Zero-point isotope shift between ²⁰⁹Bi⁷⁹Br and ²⁰⁹Bi⁸¹Br

The ³Σ⁻ state of ²⁰⁹Bi⁷⁹Br, not rotating and with electron spin ignored, is modelled in cm⁻¹ on the whole line by

H = −0.497324 d²/dx² + V, V = 25020y² − 400y³ + 1200y⁴ − 500y⁵, y = 1 − e⁻ˣ < 1.

Here x = 1.3(r − 2.612) for a bond length r in Å, and the reduced mass 57.2854 u gives the kinetic coefficient K = 0.497324. V was fitted to CCSD(T)/def2-TZVPP energies from 2.39 to 2.93 Å (rms error 0.8 cm⁻¹ about its unrounded minimum) and made to keep a single well outside that range; the rounded numbers define H.

For ²⁰⁹Bi⁸¹Br (reduced mass 58.3308 u) V is the same and K = 0.488411. With E(K) the lowest eigenvalue, bound Δ = E(0.497324) − E(0.488411), and the rms spread of r in ²⁰⁹Bi⁷⁹Br. All claims are about this model, not about experiment.

Bounds, including derived ones and any figure marked "at least", are rounded outwards (lower ones down, upper ones up). Percentages of Δ come from the printed bounds, and ⟨V⟩ is the printed upper bound less the kinetic energy.

Sturm's theorem gives V ≥ 24983y², a Morse curve, so at each K used below

E(K) ≥ √(24983K) − K/4.

This is 111.3415 for ²⁰⁹Bi⁷⁹Br and 110.3404 for ²⁰⁹Bi⁸¹Br. The state exp(−px − be⁻ˣ) has kinetic energy Kp/2. For ²⁰⁹Bi⁷⁹Br, p = 223.89 and b = 224.4 give 55.6729352 and ⟨V⟩ ≈ 55.7669641, so E ≤ 111.4398993, with energy variance 0.01408. For ²⁰⁹Bi⁸¹Br, p = 225.89 and b = 226.4 give 55.1635804 and ⟨V⟩ ≈ 55.2741628, so E ≤ 110.4377432, with energy variance 0.01369. From V ≥ 25000y² − 1, the next levels are at least 332.3 and 329.4. Temple's inequality subtracts 0.01408/220.86 and 0.01369/218.96, leaving the lower bounds 111.4398354 and 110.4376806.

Subtracting gives 0.90 ≤ Δ ≤ 1.10 with the Morse bound. But H is linear in K, so E(K) is concave, and the slope Δ/0.008913 lies between those of chords reaching a distance h further out on either side, to fictitious masses. Errors in E are then multiplied by 0.008913/h, while curvature costs more as h grows. With h = 0.07, the Morse formula gives E(0.567324) ≥ 118.9104 and E(0.418411) ≥ 102.1361, so

(118.9104 − 111.4398993)/0.07 ≤ Δ/0.008913 ≤ (110.4377432 − 102.1361)/0.07, or 0.95 ≤ Δ ≤ 1.06.

The table repeats this with three grades of bound on E, each also calculated at the fictitious masses. The last multiplies the trial state by a sextic in y (5 ms per mass), which gives [111.4398767, 111.4398768] and [110.4377219, 110.4377220] for the two real ones.

Δ from | Morse | Temple | Temple, 7 functions
subtraction | [0.90, 1.10] | [1.00209, 1.00222] | [1.0021547, 1.0021549]
h = 0.2 | [0.90, 1.15] | [0.91, 1.14] | [0.91, 1.14]
h = 0.07 | [0.95, 1.06] | [0.964, 1.046] | [0.964, 1.046]
h = 0.02 | [0.94, 1.06] | [0.987, 1.018] | [0.987, 1.018]
h = 0.005 | [0.81, 1.19] | [0.995, 1.010] | [0.995, 1.010]
h = 0.001 | [0.1, 1.9] | [0.996, 1.008] | [0.997, 1.008]

With the Morse bound, chords at h = 0.07 narrow the width from 20% of Δ to 11%. With Temple's, subtraction (0.013% of Δ) beats the best chords (1.2%, at h = 0.001). With 7 functions, subtraction (2.0×10⁻⁵% of Δ) beats the best chords (1.1%, at h = 0.001). The table's best ends give 1.0021547 ≤ Δ ≤ 1.0021549 cm⁻¹. The harmonic rule √25020·(√0.497324 − √0.488411) = 1.004100 is too high by at least 0.0019; less the Morse term 0.008913/4 it is 1.001872, too low by at least 0.00028.

The slope dE/dK is ⟨−d²/dx²⟩. Chords to K = 0.497324 ± 0.0005, with 11 functions, put it between 111.902 and 111.959, so Heisenberg's inequality gives Var x ≥ 1/(4·111.959). In the other direction, the sum rule Σₙ(Eₙ − E₀)|x₀ₙ|² = 0.497324 gives Var x ≤ 0.497324/(E₁ − E₀). From V ≥ 25000y² − 1, E₂ ≥ 553, and Lehmann's method with 10 functions proves E₁ − E₀ ≥ 222.148. Dividing by the scale 1.3 Å⁻¹, the rms spread of r in ²⁰⁹Bi⁷⁹Br lies in [3.6349, 3.6397] pm. A grid solution has 3.6375 pm, with 0.23% of the sum rule beyond n = 1 (both uncertified). The harmonic value 3.63186 pm is too low by at least 0.0030 pm.

Gaps and ratios use the printed bounds unless stated. Intermediate decimals and uncertified values are each rounded from full precision.